Which orbitals give the best lower bound from a few operators: the out-of-plane π electrons of cis-hex-3-ene-1,5-diyne with its C3–C4 bond stretched to 1.90 Å

cis-hex-3-ene-1,5-diyne (C₆H₄, SMILES C#C/C=C\C#C, with its heavy atoms numbered from the left), with its C3–C4 bond stretched from 1.34 to 1.90 Å. Bond lengths in Å: C1–C2, C5–C6 1.20. We keep 6 electrons in 6 localized RHF/6-31G orbitals, and freeze the other 34. Filled in the mean field: 1 = π(C1–C2), 2 = π(C5–C6), 3 = π(C3–C4). Empty: 4 = π*(C3–C4), 5 = π*(C1–C2), 6 = π*(C5–C6).

Let a_p and b_p remove an up and a down electron from orbital p, and E_pq = a_p†a_q + b_p†b_q. Then H = Σ h_pq E_pq + ½ Σ (pq|rs) (E_pq E_rs − δ_qr E_ps) is defined by these rounded integrals, with h_pq = h_qp and (pq|rs) = (qp|rs) = (rs|pq). Any others are set to zero. That can drop small repulsion integrals, apart from their mean field, which we add to h. With that and the rounding, this H is only a model of the active space. Energies are in millihartree.
h11 = −1551, h22 = −1551, h33 = −1510, h44 = −1358, h55 = −1161, h66 = −1161, h12 = 32, h13 = −70, h14 = −21, h15 = 102, h16 = 6, h23 = −70, h24 = 21, h25 = −6, h26 = −102, h35 = 2, h36 = −2, h45 = 66, h46 = 66, h56 = 4
(11|11) = 456, (11|22) = 133, (11|33) = 213, (11|44) = 222, (11|55) = 467, (11|66) = 134, (22|22) = 456, (22|33) = 213, (22|44) = 222, (22|55) = 134, (22|66) = 467, (33|33) = 369, (33|44) = 389, (33|55) = 220, (33|66) = 220, (44|44) = 425, (44|55) = 230, (44|66) = 230, (55|55) = 499, (55|66) = 135, (66|66) = 499
(13|13) = 14, (14|14) = 22, (15|15) = 129, (23|23) = 14, (24|24) = 22, (26|26) = 129, (34|34) = 135, (35|35) = 20, (36|36) = 20, (45|45) = 18, (46|46) = 18
(11|13) = 11, (11|14) = −55, (11|16) = 18, (11|23) = −9, (11|24) = −16, (11|25) = 16, (11|26) = 13, (11|34) = 43, (11|35) = −49, (11|36) = −16, (11|45) = 18, (11|46) = −11, (22|13) = −9, (22|14) = 16, (22|15) = −13, (22|16) = −16, (22|23) = 11, (22|24) = 55, (22|25) = −18, (22|34) = −43, (22|35) = 16, (22|36) = 49, (22|45) = −11, (22|46) = 18, (33|12) = −13, (33|13) = 12, (33|14) = 37, (33|15) = −37, (33|23) = 12, (33|24) = −37, (33|26) = 37, (33|35) = 36, (33|36) = −36, (33|45) = 11, (33|46) = 11, (33|56) = −14, (44|12) = −14, (44|13) = 12, (44|14) = 42, (44|15) = −40, (44|23) = 12, (44|24) = −42, (44|26) = 40, (44|35) = 40, (44|36) = −40, (44|45) = 13, (44|46) = 13, (44|56) = −15, (55|13) = 12, (55|14) = −55, (55|16) = 18, (55|23) = −10, (55|24) = −18, (55|25) = 17, (55|26) = 14, (55|34) = 46, (55|35) = −53, (55|36) = −18, (55|45) = 20, (55|46) = −12, (66|13) = −10, (66|14) = 18, (66|15) = −14, (66|16) = −17, (66|23) = 12, (66|24) = 55, (66|25) = −18, (66|34) = −46, (66|35) = 18, (66|36) = 53, (66|45) = −12, (66|46) = 20
(12|15) = 9, (12|26) = −9, (13|15) = −28, (13|23) = −8, (13|34) = 32, (13|45) = 14, (13|46) = −8, (14|35) = 19, (15|45) = −30, (15|56) = 9, (23|26) = 28, (23|34) = −32, (23|45) = −8, (23|46) = 14, (24|36) = 19, (26|46) = 30, (26|56) = −9, (34|35) = −8, (34|36) = −8, (34|45) = 37, (34|46) = −37, (45|46) = −10

E₀ is the lowest energy of this finite-basis H for 6 electrons with total spin 0. ⟨H⟩ is linear in the moments γ_pq = ⟨E_pq⟩ and Γ(pq|rs) = ⟨E_pq E_rs⟩ − δ_qr γ_ps, the spin-free one- and two-electron reduced density matrices (RDMs). As H is real, we can take the state to be real, with γ_pq = γ_qp and Γ(pq|rs) = Γ(rs|pq) = Γ(qp|sr). Minimizing ⟨H⟩ over all values of the moments that meet a chosen set of necessary conditions is a semidefinite program, and gives a lower bound (the variational 2-RDM method, or bootstrap).

Our operators are the excitations E_pq, the triplet excitations M_pq = √6 b_p†a_q, the singlet pairs S_pq = b_q a_p + b_p a_q, the triplet pairs T_pq = √6 a_q a_p, the hole pairs S† and T†, and c_p = √2 a_p and c†. The square roots only clear fractions. Averaging a state over all directions of its spin leaves γ and Γ unchanged, so we always do so, for trial states too. Then γ and Γ determine the averages of our operators' products. Normal ordering gives
⟨E_pq†E_rs⟩ = δ_pr γ_qs + Γ(qp|rs)
⟨M_pq†M_rs⟩ = 3δ_pr γ_qs − Γ(qp|rs) − 2Γ(qs|rp)
⟨S_pq†S_rs⟩ = Γ(pr|qs) + Γ(ps|qr)
⟨T_pq†T_rs⟩ = Γ(pr|qs) − Γ(ps|qr)

The N-representability conditions that we impose are:
- Sum rules, two for the number of electrons and one for the total spin: Σ γ_pp = 6, Σ_r Γ(pq|rr) = 5γ_pq and Σ_r Γ(pr|rq) = −γ_pq.
- Box bounds: 0 ≤ γ_pp ≤ 2, 0 ≤ Γ(pp|qq) ≤ 4, and any other γ is within ±1 and Γ within ±2.
- ⟨A†A⟩ ≥ 0 for each single operator A above.
- The square O†O has ⟨O†O⟩ ≥ 0 for every real combination O of the operators in a chosen basis, so that their moment matrix ⟨A†B⟩ is positive semidefinite. It has a block for each type of operator, and the constant 1 counts as type E. Complete blocks give the P (S, T), Q (S†, T†) and G (E, M) conditions.

This H is small enough to diagonalize, so we do that first. To make a trial state, we take the main kets of the exact lowest state, and optimize and round their amplitudes. This trial state, which we don't normalize, gives an upper bound. In its kets, pq creates the singlet pair a_p†b_q† + a_q†b_p†, and pp creates a_p†b_p†.
ψ = 100|11 22 33⟩ − 39|11 22 44⟩ − 16|11 33 66⟩ − 16|22 33 55⟩ + 8|11 22 45⟩ + 8|11 22 46⟩ + 8|11 23 46⟩ + 8|13 22 45⟩ + 6|11 44 66⟩ + 6|22 44 55⟩ − 5|11 23 44⟩ − 5|13 22 44⟩ + 4|11 26 34⟩ + 4|15 22 34⟩ − 2|11 22 55⟩ − 2|11 22 66⟩ − 2|11 23 66⟩ + 2|11 33 46⟩ − 2|13 22 55⟩ + 2|22 33 45⟩ + 2|33 55 66⟩ − |11 22 56⟩ + |11 23 45⟩ − |11 23 56⟩ − |11 45 66⟩ + |13 22 46⟩ − |13 22 56⟩ − |13 45 66⟩ − |22 46 55⟩ − |23 46 55⟩
Its energy is U ≈ −5867.968, and its correlation energy, counted from its first ket, is 105. The orbitals hold 1.93, 1.93, 1.67, 0.31, 0.08 and 0.08 electrons. By the gap we mean U minus the lower bound, and by a gain or loss a rise or fall of the lower bound. We also solve with complete blocks beforehand, and use that bound and E₀ to judge our progress and decide when to stop.

We start with these operators in the basis:
Complete blocks: S†, T†
The bound is then −6997.

A complete block is the same condition in any orbitals, but a few operators are not, and nor are the box bounds. We add up to 25 operators in these orbitals, and then start again in delocalized orbitals that span the same space. To set that budget, we made a first run in each set of orbitals, not shown here. Each could go past 13 operators while its gap was still large, but had to stop once it had 25 or more. They added 25 and 25 respectively, and both were cut off with their gaps still large. We took the smallest number, but at least 13. At each step we look for single operators or small groups that would rule out the current minimizer, and shortlist them, mainly by cheap estimates that use ψ. We try each candidate by solving again, and keep the one that raises the bound most per operator. Those that we show or work through are picked afterwards: the winner, and a sample that favours large gains and violations. Choices are made before rounding, and ties or very near ties are broken arbitrarily. Gains, losses and computed bounds follow from the rounded gaps, so a very small gain or loss shows as zero. Moments, matrix entries, weights and other diagnostics are each rounded from unrounded values, so they can disagree in the last digits, or show as zero when small. Numbers are computed in floating point unless they are called proved. Proved bounds are rounded outwards, and the windows between them come from the printed numbers, as do percentages. By the minimizer we mean the optimal moments, taken near their analytic centre if they aren't unique.

In tables, O combines the new operators, and perhaps some already in the basis, so that its square has a negative average at the minimizer.

Steps 1 to 7, showing only what we keep:
step | gap | add | O | ⟨O†O⟩ | in ψ | gain
1 | 1129 | E54, E55, E64, E66 | E54 − E64 + 0.8 E55 − 0.8 E66 | −14 | 0.5 | 261
2 | 868 | E34 | E34 + 0.7 E55 − 0.7 E66 | −2.3 | 0.39 | 105
3 | 763 | E11, E22 | E11 + 0.8 E54 − 0.8 E66 − 0.7 E22 | −2.9 | 0.57 | 140
4 | 623 | E35 | E35 − E55 | −1.3 | 0.16 | 42
5 | 581 | E14 | E14 − E55 | −1.1 | 0.16 | 34
6 | 547 | E26 | E26 − 0.9 E55 | −0.78 | 0.15 | 36
7 | 511 | E15, E44, E45 | E44 + 0.9 E45 − 0.8 E15 | −2.7 | 0.44 | 97

The dual solution is a certificate: it writes ⟨H⟩ as the bound plus nonnegative terms, such as weighted squares. A term's slack is its value in ψ, so the slacks add up to the gap and show where the bound, or ψ, falls short. In a tight certificate, an operator's square can therefore have a large weight only if the operator nearly annihilates ψ. A certificate's split into squares isn't unique, so squares that we quote in different places can come from different splits.

Step 8. The gap is 414. We try 30 candidates.
Terms with most slack, taking at most one from each block: the square of S26† − 0.99 S36† − 0.9 S66† + 0.85 S46† + … with weight 25 has 101; the square of T25† − 0.66 T45† − 0.54 T13† − 0.41 T14† + … with weight 19 has 48; the square of E55 − 0.71 E66 − 0.42 E22 + 0.39 E34 + … with weight 97 has 29.
The off-diagonal moments that lower the minimizer's energy most, relative to ψ, are Γ(24|66) = −0.68 (0.00 in ψ; coefficient 110 in ⟨H⟩, counting every term with this moment), Γ(36|66) = −0.69 (0.00 in ψ; coefficient 106 in ⟨H⟩) and γ45 = −0.49 (−0.07 in ψ; coefficient 132 in ⟨H⟩).
As a check, we then solve for each operator not yet in block E, with these gains: the constant → 15; E12 → 2; E13 → 1; E16 → 11; E21 → 3; E23 → 1; E24 → 28; E25 → 12; E31 → 2; E32 → 3; E33 → 15; E36 → 46; E41 → 6; E42 → 19; E43 → 20; E46 → 18; E51 → 9; E52 → 6; E53 → 15; E56 → 21; E61 → 4; E62 → 6; E63 → 14; E65 → 34.
The best of these is also the best of our candidates. We keep E36, which moves an electron from π*(C5–C6) to π(C3–C4). Since E36 takes an electron from the nearly empty π*(C5–C6), it nearly annihilates ψ, and its square averages to only 0.041 there. The new certificate has E36 in the square of E66 + 0.72 E36 − 0.49 E44 + 0.25 E22 + …, with weight 61, and its cross terms with E36 supply 87 of the coefficient 106 of Γ(36|66) in ⟨H⟩.

If a square averages to −v at the minimizer, forcing it up to zero should raise the bound by about kv²/2, where k is its stiffness. A new operator often gains more than that, since it allows other squares too. One extra solve gives the stiffness of every square: 1/k = gᵀ(∇²Φ)⁻¹g, where g is the gradient of that average with respect to the independent moments, and Φ = −μ Σ log det is the interior-point solver's barrier, summed over the blocks and scalar inequalities, at the central path's point with μ = gap/200.

Step 9. The gap is 368. We try 29 candidates, and show 9.
Slack in each block or other part of the certificate, leaving out any that rounds to zero: single operators 2, E 64, S† 203, T† 99.
add | lowest eigenvector of the enlarged matrix | eigenvalue −v | eigenvector's square in ψ | k | kv²/2 | gain
E21 | 0.7 E35 + 0.5 E21 − 0.3 E36 + 0.2 E44 + … | −0.12 | 0.088 | 140 | 1 | 3
E33 | 0.5 E33 + 0.4 E45 + 0.4 E44 − 0.4 E15 + … | −0.29 | 0.14 | 110 | 5 | 12
E46 | 0.8 E46 − 0.4 E66 + 0.3 E44 − 0.3 E34 + … | −0.84 | 0.17 | 87 | 31 | 43
E53 | 0.5 E14 + 0.4 E53 + 0.4 E35 + 0.4 E34 + … | −0.31 | 0.24 | 170 | 8 | 15
E56 | 0.7 E56 + 0.6 E54 − 0.3 E44 − 0.2 E64 + … | −1.9 | 0.15 | 24 | 43 | 41
E65 | 0.7 E65 + 0.5 E64 + 0.4 E45 − 0.2 E44 + … | −1.8 | 0.25 | 31 | 50 | 50
M64, M66 | 0.8 M66 + 0.7 M64 | −2.2 | 0.23 | 17 | 41 | 35
T24, T26 | 0.8 T26 + 0.6 T24 | −1.0 | 0.15 | 52 | 26 | 28
T24, T26, T46 | 0.8 T26 + 0.5 T46 + 0.4 T24 | −1.4 | 0.07 | 49 | 48 | 44
We keep E65, which moves an electron from π*(C1–C2) to π*(C5–C6). Since E65 takes an electron from the nearly empty π*(C1–C2), it nearly annihilates ψ, and its square averages to only 0.075 there. The new certificate has E65 in the square of E65 + 0.41 E64 + 0.4 E45 − 0.23 E35 + …, with weight 37, and its cross terms with E65 supply 31 of the coefficient 132 of γ45 in ⟨H⟩.

Step 10. The gap is 318. We try 29 candidates, and show 10.
(a) The minimizer has Γ(46|56) = 0.72 (0.00 in ψ; coefficient 0 in ⟨H⟩) and Γ(44|46) = −0.56 (−0.06 in ψ; coefficient 26 in ⟨H⟩). For A = E46, B = E65 and C = E44,
⟨A†A⟩ = γ66 + Γ(46|64) = 0.26
⟨A†B⟩ = Γ(46|56) = 0.72, ⟨B†B⟩ = γ55 + Γ(56|65) = 0.25
⟨A†C⟩ = γ46 + Γ(44|46) = −0.97, ⟨B†C⟩ = Γ(44|56) = 0.31, ⟨C†C⟩ = γ44 + Γ(44|44) = 0.90
So O = A − 0.8B + 0.7C has ⟨O†O⟩ = −2.0, against 0.22 in ψ.
Adding E46 would give the enlarged matrix the lowest eigenvalue −1.3, whose eigenvector's square has stiffness 29, which suggests a gain of 25. It gains 35.
(b) The minimizer has Γ(24|66) = −0.84 (0.00 in ψ; coefficient 110 in ⟨H⟩), γ44 = 0.61, γ66 = 0.21, Γ(24|42) = −0.41 and Γ(66|66) = 0.09. For O = E24 + 0.9 E66,
⟨O†O⟩ = [γ44 + Γ(24|42)] + 0.81[γ66 + Γ(66|66)] + 1.8Γ(24|66) = 0.20 + 0.24 − 1.51 = −1.07, against 0.13 in ψ.
Adding E24 would give eigenvalue −1.1 and stiffness 82, so we expect 50. It gains 46.
Gains from other candidates: the constant → 21; E13 → 2; E23 → 6; E42 → 41; E43 → 31; E56 → 21; S26 and S46 → 12; T24, T26 and T46 → 38.
We keep E24, which moves an electron from π*(C3–C4) to π(C5–C6).

Steps 11 to 19, showing only what we keep:
step | gap | add | O | ⟨O†O⟩ | in ψ | gain
11 | 271.6 | E43 | E15 + E26 − 0.7 E34 − 0.7 E43 | −0.68 | 0.40 | 39.7
12 | 231.9 | E46 | E46 + 0.8 E44 + 0.6 E64 | −2.2 | 0.32 | 41.9
13 | 190.0 | 1 | E36 + E66 + 0.5 E22 − 1.2 | −0.17 | 0.11 | 30.0
14 | 160.0 | E51 | E15 + 0.4 E51 + 0.3 E14 | −0.20 | 0.12 | 18.0
15 | 142.0 | E25 | E25 − 0.6 E66 − 0.5 E64 | −0.47 | 0.077 | 17.3
16 | 124.7 | E62 | E26 + 0.3 E62 | −0.11 | 0.043 | 17.3
17 | 107.4 | E16 | E16 − 0.6 E66 + 0.4 E55 | −0.45 | 0.064 | 16.3
18 | 91.1 | E53 | E65 + 0.7 E14 + 0.6 E35 + 0.6 E53 | −0.45 | 0.51 | 13.3
19 | 77.8 | E63 | E24 + 0.7 E25 + 0.4 E14 + 0.4 E63 | −0.19 | 0.15 | 9.7

With 25 operators added, the bound is −5936.1 and the gap is 68.1.

The sum-of-squares certificate for the conditions that we chose, rounded to rational numbers and verified in exact arithmetic, proves E₀ ≥ −5936.2. These are some of its main squares:
weight | operator | slack
184 | E66 + 0.66 E22 + 0.32 E24 − 1.22 + … | 5
164 | E55 + 0.71 E11 − 0.32 E14 − 1.57 + … | 5
116 | E26 + 0.25 E62 + 0.2 E46 + 0.19 + … | 3
The sum E22 + E66 counts the electrons in π(C5–C6) and π*(C5–C6) together, and that number fluctuates much less than its parts: its variance is 0.017 in ψ, against 0.12 for E66 alone.
The sum E11 + E55 counts the electrons in π(C1–C2) and π*(C1–C2) together, and that number fluctuates much less than its parts: its variance is 0.017 in ψ, against 0.12 for E55 alone.
To see why E26 and E62 go together, note that E26|11 33 66⟩ = E62|11 22 33⟩. These kets have amplitudes −16 and 100 in ψ, so they cancel in E26 + 0.16 E62. Its square averages to 0.0026 in ψ, against 0.048 for E26 alone.

With the trial state, we have proved −5936.2 ≤ E₀ ≤ −5867.9, a window of 68.3, or 65% of ψ's correlation energy. Our earlier diagonalization gave E₀ ≈ −5872.2, so the lower bound is off by 64.0 and the upper by 4.3.

Now take delocalized orbitals. In terms of the first set of orbitals χ, they are:
1 = p(C1) + p(C2) + p(C3) + p(C4) + p(C5) + p(C6) ≈ 0.60χ1 + 0.60χ2 + 0.54χ3
2 = p(C1) + p(C2) + p(C3) − p(C4) − p(C5) − p(C6) ≈ 0.71χ1 − 0.71χ2
3 = p(C1) − p(C3) − p(C4) + p(C6) ≈ 0.38χ1 + 0.38χ2 − 0.84χ3
4 = p(C1) − p(C3) + p(C4) − p(C6) ≈ −0.87χ4 + 0.35χ5 + 0.35χ6
5 = p(C1) − p(C2) + p(C3) + p(C4) − p(C5) + p(C6) ≈ 0.71χ5 − 0.71χ6
6 = p(C1) − p(C2) + p(C3) − p(C4) + p(C5) − p(C6) ≈ 0.50χ4 + 0.61χ5 + 0.61χ6
The integrals are rounded afresh, so E₀ may change a little:
h11 = −1612, h22 = −1576, h33 = −1421, h44 = −1377, h55 = −1155, h66 = −1142, h13 = 36, h15 = 91, h24 = 76, h26 = 85, h35 = 53, h46 = 45
(11|11) = 277, (11|22) = 277, (11|33) = 257, (11|44) = 267, (11|55) = 283, (11|66) = 286, (22|22) = 291, (22|33) = 241, (22|44) = 245, (22|55) = 297, (22|66) = 289, (33|33) = 279, (33|44) = 294, (33|55) = 248, (33|66) = 263, (44|44) = 321, (44|55) = 255, (44|66) = 276, (55|55) = 314, (55|66) = 305, (66|66) = 306
(12|12) = 134, (13|13) = 64, (14|14) = 51, (15|15) = 48, (16|16) = 44, (23|23) = 49, (24|24) = 44, (25|25) = 58, (26|26) = 51, (34|34) = 100, (35|35) = 43, (36|36) = 44, (45|45) = 47, (46|46) = 69, (56|56) = 163
(11|15) = −26, (11|24) = −12, (11|26) = −27, (11|35) = −15, (11|46) = −6, (22|13) = 29, (22|15) = −27, (22|24) = 10, (22|26) = −27, (22|35) = 6, (22|46) = 24, (33|13) = −36, (33|15) = 6, (33|24) = −25, (33|26) = 4, (33|35) = −26, (33|46) = −39, (44|13) = −49, (44|15) = 7, (44|24) = −36, (44|26) = 6, (44|35) = −34, (44|46) = −54, (55|13) = 28, (55|15) = −26, (55|24) = 10, (55|26) = −26, (55|35) = 7, (55|46) = 26, (66|13) = 6, (66|15) = −26, (66|24) = −7, (66|26) = −27, (66|35) = −10
(12|14) = −6, (12|16) = −18, (12|23) = 58, (12|25) = −22, (12|34) = 83, (12|36) = −4, (12|45) = 48, (12|56) = 143, (13|24) = 48, (13|26) = 2, (13|35) = 44, (13|46) = 63, (14|16) = 5, (14|23) = 32, (14|25) = 25, (14|34) = −32, (14|36) = 45, (14|45) = 33, (14|56) = −5, (15|24) = 19, (15|26) = 49, (15|35) = 21, (15|46) = 2, (16|23) = −3, (16|25) = 47, (16|34) = 23, (16|36) = 10, (16|45) = −2, (16|56) = −18, (23|25) = 9, (23|34) = 18, (23|36) = 29, (23|45) = 45, (23|56) = 63, (24|26) = 20, (24|35) = 41, (24|46) = 49, (25|34) = 10, (25|36) = 28, (25|45) = 12, (25|56) = −21, (26|35) = 24, (26|46) = 4, (34|36) = −24, (34|45) = 11, (34|56) = 92, (35|46) = 48, (36|45) = 34, (36|56) = −3, (45|56) = 55

As before, we first diagonalize H, solve with complete blocks, and make a trial state:
ψ = 100|11 22 33⟩ − 43|11 22 44⟩ + 10|11 23 45⟩ + 10|13 22 46⟩ − 8|13 22 44⟩ − 7|11 33 55⟩ − 6|22 33 66⟩ + 5|11 25 34⟩ − 5|11 33 66⟩ + 5|12 33 56⟩ − 5|22 33 44⟩ − 4|11 33 44⟩ + 4|11 44 55⟩ + 4|16 22 34⟩ − 4|22 33 55⟩ + 3|11 22 46⟩ − 3|11 22 55⟩ − 3|11 33 46⟩ − 3|12 44 56⟩ + 3|13 22 55⟩ + 3|22 44 55⟩ + 3|22 44 66⟩ − 2|11 22 66⟩ + 2|11 23 56⟩ + 2|11 44 66⟩ + 2|12 33 45⟩ − |13 46 55⟩ − |14 22 56⟩ − |23 44 56⟩ − |23 45 66⟩
Its energy is U ≈ −5873.431, and its correlation energy, counted from its first ket, is 108. The orbitals hold 1.94, 1.94, 1.64, 0.37, 0.06 and 0.05 electrons.

With the same starting basis, the bound is −7019.

Step 1. The gap is 1146. We try 12 candidates, and show 7.
Slack by part: single operators 15, S† 840, T† 291.
Terms with most slack: the square of S55† + 0.82 S66† + 0.4 S46† + 0.31 S35† + … with weight 53 has 346; the square of T35† + 0.65 T46† + 0.37 T24† + 0.31 T13† + … with weight 44 has 128.
Off the diagonal, the energy is lowered most by Γ(56|56) = −1.96 (0.01 in ψ; coefficient 163 in ⟨H⟩), Γ(34|56) = −1.19 (0.00 in ψ; coefficient 184 in ⟨H⟩) and Γ(34|65) = −1.14 (0.00 in ψ; coefficient 184 in ⟨H⟩).
add | eigenvector | −v | in ψ | k | kv²/2 | gain
E34, E56, E65 | 0.6 E65 + 0.6 E56 + 0.4 E34 | −2.7 | 0.12 | 160 | 583 | 313
E43, E56, E65 | 0.7 E56 + 0.6 E65 + 0.4 E43 | −2.7 | 0.32 | 160 | 583 | 303
E56, E65 | 0.7 E56 + 0.7 E65 | −2.0 | 0.08 | 180 | 360 | 210
M56, M65 | 0.7 M56 − 0.7 M65 | −5.8 | 0.16 | 26 | 437 | 210
S45, S56 | 0.7 S45 + 0.7 S56 | −1.3 | 0.05 | 130 | 110 | 40
S55, S66 | 0.7 S55 + 0.7 S66 | −3.9 | 0.06 | 100 | 761 | 222
T35, T46 | 0.7 T35 + 0.7 T46 | −2.0 | 0.05 | 110 | 220 | 65
We keep S55 and S66. The new certificate has S55 in the square of S55 + 0.94 S66, with weight 34, and its cross terms with S55 supply 129 of the coefficient 163 of Γ(56|56) in ⟨H⟩.

Step 2. The gap is 924. We try 15 candidates, and show 8.
(a) The minimizer has Γ(45|45) = −1.05 (0.02 in ψ; coefficient 47 in ⟨H⟩), Γ(44|44) = 0.48 and Γ(55|55) = 0.01. For O = S55 + 0.8 S44,
⟨O†O⟩ = 2Γ(55|55) + 1.28Γ(44|44) + 3.2Γ(45|45) = 0.02 + 0.61 − 3.36 = −2.73, against 0.51 in ψ.
Adding S44 would give eigenvalue −2.5 and stiffness 66, so we expect 206. It gains 73.
(b) The minimizer has Γ(34|56) = −1.49 (0.00 in ψ; coefficient 184 in ⟨H⟩), Γ(36|54) = 0.87 (0.00 in ψ; coefficient 68 in ⟨H⟩), Γ(33|55) = 0.10, Γ(35|53) = 0.01, Γ(44|66) = 0.01 and Γ(46|64) = −0.01. For O = T35 + T46,
⟨O†O⟩ = [Γ(33|55) − Γ(35|53)] + [Γ(44|66) − Γ(46|64)] + 2[Γ(34|56) − Γ(36|54)] = 0.09 + 0.02 − 4.72 = −4.61, against 0.10 in ψ.
Adding T35 and T46 would give eigenvalue −2.3 and stiffness 99, so we expect 262. They gain 82.
(c) The minimizer has Γ(34|56) = −1.49 (0.00 in ψ; coefficient 184 in ⟨H⟩) and Γ(36|56) = 0.67 (0.00 in ψ; coefficient −6 in ⟨H⟩). For A = M36, B = M45 and C = M65,
⟨A†A⟩ = 3γ66 − 2Γ(33|66) − Γ(36|63) = 0
⟨A†B⟩ = −2Γ(34|56) − Γ(36|54) = 2.11, ⟨B†B⟩ = 3γ55 − 2Γ(44|55) − Γ(45|54) = 0.21
⟨A†C⟩ = −3Γ(36|56) = −2.01, ⟨B†C⟩ = −Γ(45|56) − 2Γ(46|55) = 1.87, ⟨C†C⟩ = 3γ55 − 2Γ(55|66) − Γ(56|65) = 0.14
So O = A − 0.9B + 0.9C has ⟨O†O⟩ = −10, against 0.2 in ψ.
Adding M36, M45 and M65 would give eigenvalue −3.9 and stiffness 19, so we expect 144. They gain 84.
Gains from other candidates: E34, E56 and E65 → 98; E34 and E65 → 76; S15 → 12; S35 → 16; S46 → 49.
We keep S44. The new certificate has S44 in the square of S66 + 0.95 S55 + 0.27 S44, with weight 41, and its cross terms with S44 supply 41 of the coefficient 47 of Γ(45|45) in ⟨H⟩.

Step 3. The gap is 851. We try 16 candidates, and show 5.
Terms with most slack: the square of S46† + 0.56 S35† + 0.39 S24† − 0.31 S44† + … with weight 93 has 207; the square of T35† + 0.72 T46† + 0.44 T24† + 0.33 T13† + … with weight 40 has 133.
Off the diagonal, the energy is lowered most by Γ(34|56) = −1.38 (0.00 in ψ; coefficient 184 in ⟨H⟩), Γ(34|65) = −1.34 (0.00 in ψ; coefficient 184 in ⟨H⟩), Γ(12|56) = −0.40 (−0.05 in ψ; coefficient 286 in ⟨H⟩) and Γ(12|65) = −0.34 (−0.02 in ψ; coefficient 286 in ⟨H⟩).
Gains from some candidates: E34, E56 and E65 → 55; M35 and M46 → 31; S35 → 8; S46 → 19; T35 and T46 → 62.
A larger group can help where its members can't. So when progress is slow, we may also add many of a block's operators at once, and repeatedly drop those that the certificate needs least. Of the groups along the way that are small enough for one step (never over 14) and keep over 15% of the gain that the pruning starts with, we take the one that gains most per operator. Blocks that are hardly violated or lack fewer than four operators are left out. A dash means that the operators added gain too little to be worth pruning, or that pruning left no such group.
block | lowest eigenvalue if complete | missing operators | gain from all | group left by pruning | its gain | per operator
E | −4.0 | 37 | 825 | E12, E23, E34, E56, E65 | 256 | 51
M | −4.4 | 36 | 432 | M13, M15, M22, M24, M26, M35, M36, M44, M45, M46, M56, M65, M66 | 259 | 20
S | −1.8 | 18 | 450 | S15, S26, S35, S46 | 184 | 46
T | −2.5 | 15 | 278 | T26, T35, T46 | 96 | 32
We keep E12, E23, E34, E56 and E65.

Step 4. The gap is 595. We try 27 candidates, and show 7.
Off the diagonal, the energy is lowered most by Γ(45|56) = −1.30 (0.01 in ψ; coefficient 110 in ⟨H⟩), Γ(45|65) = −0.77 (0.01 in ψ; coefficient 110 in ⟨H⟩), Γ(44|46) = 0.58 (−0.04 in ψ; coefficient −108 in ⟨H⟩) and Γ(24|46) = −0.57 (0.00 in ψ; coefficient 98 in ⟨H⟩).
add | eigenvector | −v | in ψ | k | kv²/2 | gain
E14 | 0.7 E14 − 0.6 E56 − 0.4 E65 − 0.1 E12 + … | −0.61 | 0.067 | 67 | 12 | 14
E36 | 0.7 E36 − 0.7 E56 − 0.2 E34 + 0.04 E12 + … | −0.41 | 0.067 | 48 | 4 | 5
E45 | 0.7 E45 + 0.6 E65 + 0.3 E56 + 0.2 E34 + … | −1.4 | 0.09 | 51 | 50 | 90
E45, E52, E54 | 0.5 E56 + 0.5 E54 + 0.5 E45 + 0.4 E65 + … | −2.4 | 0.25 | 28 | 81 | 121
E54 | 0.7 E54 + 0.6 E56 + 0.3 E65 + 0.2 E34 + … | −1.5 | 0.19 | 35 | 39 | 66
M46, M55 | 0.7 M55 − 0.7 M46 | −2.7 | 0.11 | 17 | 62 | 55
S46 | 0.8 S46 + 0.6 S55 − 0.3 S44 − 0.03 S66 | −1.5 | 0.13 | 81 | 91 | 43
We keep E45.

Step 5. The gap is 505. We try 27 candidates, and show 11.
(a) The minimizer has Γ(35|44) = 0.91 (0.00 in ψ; coefficient −68 in ⟨H⟩) and Γ(33|46) = 0.79 (0.00 in ψ; coefficient −78 in ⟨H⟩). For A = T34, B = T45 and C = T36,
⟨A†A⟩ = Γ(33|44) − Γ(34|43) = 0.15
⟨A†B⟩ = Γ(34|45) − Γ(35|44) = −1.36, ⟨B†B⟩ = Γ(44|55) − Γ(45|54) = 0
⟨A†C⟩ = Γ(33|46) − Γ(34|63) = 1.18, ⟨B†C⟩ = Γ(34|65) − Γ(35|64) = 0.31, ⟨C†C⟩ = Γ(33|66) − Γ(36|63) = 0.21
So O = A + 0.9B − 0.7C has ⟨O†O⟩ = −4.2, against 0.19 in ψ.
Adding T34, T36 and T45 would give eigenvalue −1.8 and stiffness 34, so we expect 55. They gain 51.
(b) The minimizer has Γ(14|65) = 0.34 (0.00 in ψ; coefficient −10 in ⟨H⟩), Γ(14|41) = −0.65 (−0.32 in ψ; coefficient 51 in ⟨H⟩), γ44 = 0.66, γ66 = 0.19 and Γ(56|65) = −0.03. For O = E14 − 0.8 E56,
⟨O†O⟩ = [γ44 + Γ(14|41)] + 0.64[γ66 + Γ(56|65)] − 1.6Γ(14|65) = 0.01 + 0.10 − 0.54 = −0.43, against 0.092 in ψ.
Adding E14 would give eigenvalue −0.33 and stiffness 57, so we expect 3. It gains 6.
(c) The minimizer has Γ(25|56) = 0.65 (0.00 in ψ; coefficient −42 in ⟨H⟩), γ55 = 0.16 and Γ(25|52) = −0.16. For O = E25 − 0.9 E65,
⟨O†O⟩ = [γ55 + Γ(25|52)] + 0.81[γ55 + Γ(56|65)] − 1.8Γ(25|56) = 0.00 + 0.11 − 1.17 = −1.06, against 0.07 in ψ.
Adding E25 would give eigenvalue −0.80 and stiffness 91, so we expect 29. It gains 35.
Gains from other candidates: E16 → 12; E21 → 4; E54 → 6; M45 and M65 → 8; S13 → 2; S33 → 26; S35 → 24; S46 → 28.
We keep E25. The new certificate has E25 in the square of E25 − 0.69 E65 − 0.46 E56 − 0.39 E34 + …, with weight 45, and its cross terms with E25 supply all of the coefficient −42 of Γ(25|65) in ⟨H⟩.

Steps 6 to 18, showing only what we keep:
step | gap | add | O | ⟨O†O⟩ | in ψ | gain
6 | 470 | S46 | S46 − 0.8 S44 | −2.5 | 0.58 | 35
7 | 435 | S35 | S35 + 0.9 S46 | −0.88 | 0.10 | 37
8 | 398 | E36 | E36 − E56 | −2.0 | 0.10 | 45
9 | 353 | S33 | S66 + 0.6 S33 | −0.82 | 1.1 | 25
10 | 328 | S36, S45, S56 | S45 + S56 + 0.8 S36 | −2.6 | 0.14 | 64
11 | 264.1 | S34 | S56 + 0.7 S34 | −1.0 | 0.03 | 25.0
12 | 239.1 | E21 | E21 + E56 + 0.9 E65 + 0.8 E12 | −0.64 | 0.032 | 19.6
13 | 219.5 | E41 | E56 − 0.9 E36 − 0.7 E41 | −1.1 | 0.59 | 18.8
14 | 200.7 | S26 | S26 + 0.8 S44 | −0.79 | 0.45 | 14.0
15 | 186.7 | E43 | E25 − 0.4 E43 | −0.24 | 0.27 | 12.5
16 | 174.2 | E16 | E16 − 0.9 E56 + 0.6 E36 | −0.64 | 0.076 | 13.6
17 | 160.6 | S24 | S46 + 0.6 S24 | −0.26 | 0.19 | 11.8
18 | 148.8 | S15 | S15 − 0.6 S55 + 0.5 S44 | −0.47 | 0.19 | 13.7

With 25 operators added, the bound is −6008.5 and the gap is 135.1.

The sum-of-squares certificate for the conditions that we chose, rounded to rational numbers and verified in exact arithmetic, proves E₀ ≥ −6008.6. These are some of its main squares:
weight | operator | slack
137 | S12† + 0.35 S56† + 0.32 S23† + 0.3 S34† + … | 16
93 | S13† + 0.47 S24† + 0.32 S46† + 0.28 S35† + … | 7
53 | S22† + 0.4 S11† + 0.27 S44† + 0.26 S33† + … | 10
Note that S13†|13 22 46⟩ = −2 S46†|11 22 33⟩ and S13†|16 22 34⟩ = S46†|11 22 33⟩. In ψ, |13 22 46⟩, |16 22 34⟩ and |11 22 33⟩ have amplitudes 10, 4 and 100, so they cancel in S13† + 0.16 S46†. Its square averages to 0.026 in ψ, against 0.069 for S13† alone.

With the trial state, we have proved −6008.6 ≤ E₀ ≤ −5873.4, a window of 135.2, or 1.3 times ψ's correlation energy. Our earlier diagonalization gave E₀ ≈ −5876.9, so the lower bound is off by 131.7 and the upper by 3.5.

Each set of orbitals has its own trial state, and complete blocks would leave them gaps of 11.45 and 9.65. So to compare them, we give how far each gap is above that:
operators added, at most | localized orbitals | delocalized orbitals
0 | 1118 | 1136
5 | 752 | 841
10 | 500 | 460
15 | 307 | 318
20 | 130.5 | 191.0
25 | 56.6 | 125.4